A wire network of eight cells at flux 1/4 per square

1 2 · ·
3 4 5 5
6 7 8 ·

Equal digits mark the unit squares of one cell, and thin wires follow the cells' outlines. With f = 1/4 flux quanta per square, bound the lowest eigenvalue λ of (−i d/ds − a)², where a is the vector potential along a wire and junctions are Kirchhoff. In a superconductor, λ sets the Little–Parks shift of Tc.

Bounds are rounded outwards (lower ones down, upper ones up). Percentages come from the printed bounds.

From the picture's lower left corner, the junctions are at A(1, 3), B(0, 2), C(1, 2), D(2, 2), E(0, 1), F(1, 1), G(2, 1), H(3, 1), I(1, 0), J(2, 0). A ring of length P whose flux is δ from an integer costs at least (2πδ/P)². Share out each wire's kinetic energy among rings:

cells enclosed | wires | P | flux | level | share | share×level ≥
2 | AC AD CD | 4 | 1/4 | π²/64 | 1/2 | 0.077
5 | DG DH GH | 6 | 1/2 | π²/36 | 1/2 | 0.137
1, 2 | AB AD BC CD | 6 | 1/2 | π²/36 | 1/2 | 0.137
1, 3 | AB AC BE CF EF | 6 | 1/2 | π²/36 | 1/2 | 0.137
3, 6 | BC BE CF EI FI | 6 | 1/2 | π²/36 | 1/2 | 0.137
5, 8 | DG DH GJ HJ | 8 | 3/4 | π²/256 | 1/2 | 0.019
6, 7 | EF EI FG GJ IJ | 6 | 1/2 | π²/36 | 1/2 | 0.137
7, 8 | FG FI GH HJ IJ | 6 | 1/2 | π²/36 | 1/2 | 0.137

No wire's shares may exceed 1 in all, and each wire collects share×level from every ring through it. The phase θ is for later.

wire | cells beside it | ℓ | θ = 2πf∫x dy | share used | cost per probability
AB | 1 | 2 | 0 | 1 | 0.137 + 0.137 = 0.274
AC | 1, 2 | 1 | −π/2 | 1 | 0.077 + 0.137 = 0.214
AD | 2 | 2 | −π | 1 | 0.077 + 0.137 = 0.214
BC | 1, 3 | 1 | 0 | 1 | 0.137 + 0.137 = 0.274
BE | 3 | 1 | 0 | 1 | 0.137 + 0.137 = 0.274
CD | 2, 4 | 1 | 0 | 1 | 0.077 + 0.137 = 0.214
CF | 3, 4 | 1 | −π/2 | 1 | 0.137 + 0.137 = 0.274
DG | 4, 5 | 1 | −π | 1 | 0.137 + 0.019 = 0.156
DH | 5 | 4 | −2π | 1 | 0.137 + 0.019 = 0.156
EF | 3, 6 | 1 | 0 | 1 | 0.137 + 0.137 = 0.274
EI | 6 | 2 | 0 | 1 | 0.137 + 0.137 = 0.274
FG | 4, 7 | 1 | 0 | 1 | 0.137 + 0.137 = 0.274
FI | 6, 7 | 1 | −π/2 | 1 | 0.137 + 0.137 = 0.274
GH | 5, 8 | 1 | 0 | 1 | 0.137 + 0.137 = 0.274
GJ | 7, 8 | 1 | −π | 1 | 0.019 + 0.137 = 0.156
HJ | 8 | 2 | −3π/2 | 1 | 0.019 + 0.137 = 0.156
IJ | 7 | 1 | 0 | 1 | 0.137 + 0.137 = 0.274

The cheapest wire bounds the whole, so λ ≥ 0.156, set by DG, DH, GJ and HJ. From above, London's trial state has constant modulus. If its phase winds (0, 0, 1, 0, 1, 0, 0, 0) times around the cells, its loop currents 2πj obey Kirchhoff's equations, with lengths as resistances and winding − flux as the source:

4j₁ − j₂ − j₃ = −1/4
−j₁ + 4j₂ − j₄ = −1/4
−j₁ + 4j₃ − j₄ − j₆ = 1 − 1/4
−j₂ − j₃ + 4j₄ − j₅ − j₇ = −1/4
−j₄ + 6j₅ − j₈ = 1 − 1/2
−j₃ + 4j₆ − j₇ = −1/4
−j₄ − j₆ + 4j₇ − j₈ = −1/4
−j₅ − j₇ + 4j₈ = −1/4

Thus j ≈ (−0.0481, −0.0896, 0.1471, −0.0603, 0.0608, −0.0531, −0.1095, −0.0747), and Σj×(right side) ≈ 0.2496. Times 4π², over the total length 24, this gives λ ≤ 0.4106. The windings (0, 0, 0, 1, 0, 0, 0, 0) give the next-lowest value, 0.4262.

Solving on each wire gives an exact count. The levels below k² number Σ⌊kℓ/π⌋ plus the negative pivots of the Hermitian matrix with diagonal Σ cot kℓ and off-diagonals −Σexp(iθ)/sin kℓ.

Here every kℓ is below π, so only the pivots count.

k | pivots, A to J | count
0.5272 | 2.85, 3.54, 4.19, 1.97, 2.44, 4.24, 4.27, 0.746, 2.46, 0.0022 | 0
0.5273 | 2.85, 3.54, 4.19, 1.97, 2.44, 4.24, 4.27, 0.744, 2.46, −0.0033 | 1

The count gives 0.27793 ≤ λ ≤ 0.27805. The rings reach 56% of that upper bound, and London's exceeds it by 48%.

The three methods at this and other fields:

flux f | rings' bound, best shares | λ | London's bound | windings
1/12 | 0.0475 | 0.0702 to 0.0703 | 0.0716 | (0, 0, 0, 0, 0, 0, 0, 0)
1/6 | 0.126 | 0.219 to 0.220 | 0.269 | (0, 0, 0, 0, 1, 0, 0, 0)
1/4 | 0.158 | 0.27793 to 0.27805 | 0.411 | (0, 0, 1, 0, 1, 0, 0, 0)
1/3 | 0.0978 | 0.263 to 0.264 | 0.481 | (0, 0, 1, 0, 1, 0, 1, 0)
5/12 | 0.0685 | 0.253 to 0.254 | 0.473 | (0, 1, 1, 0, 1, 0, 1, 0)
1/2 | 0.154 | 0.251 to 0.252 | 0.480 | (0, 1, 1, 0, 1, 0, 1, 0)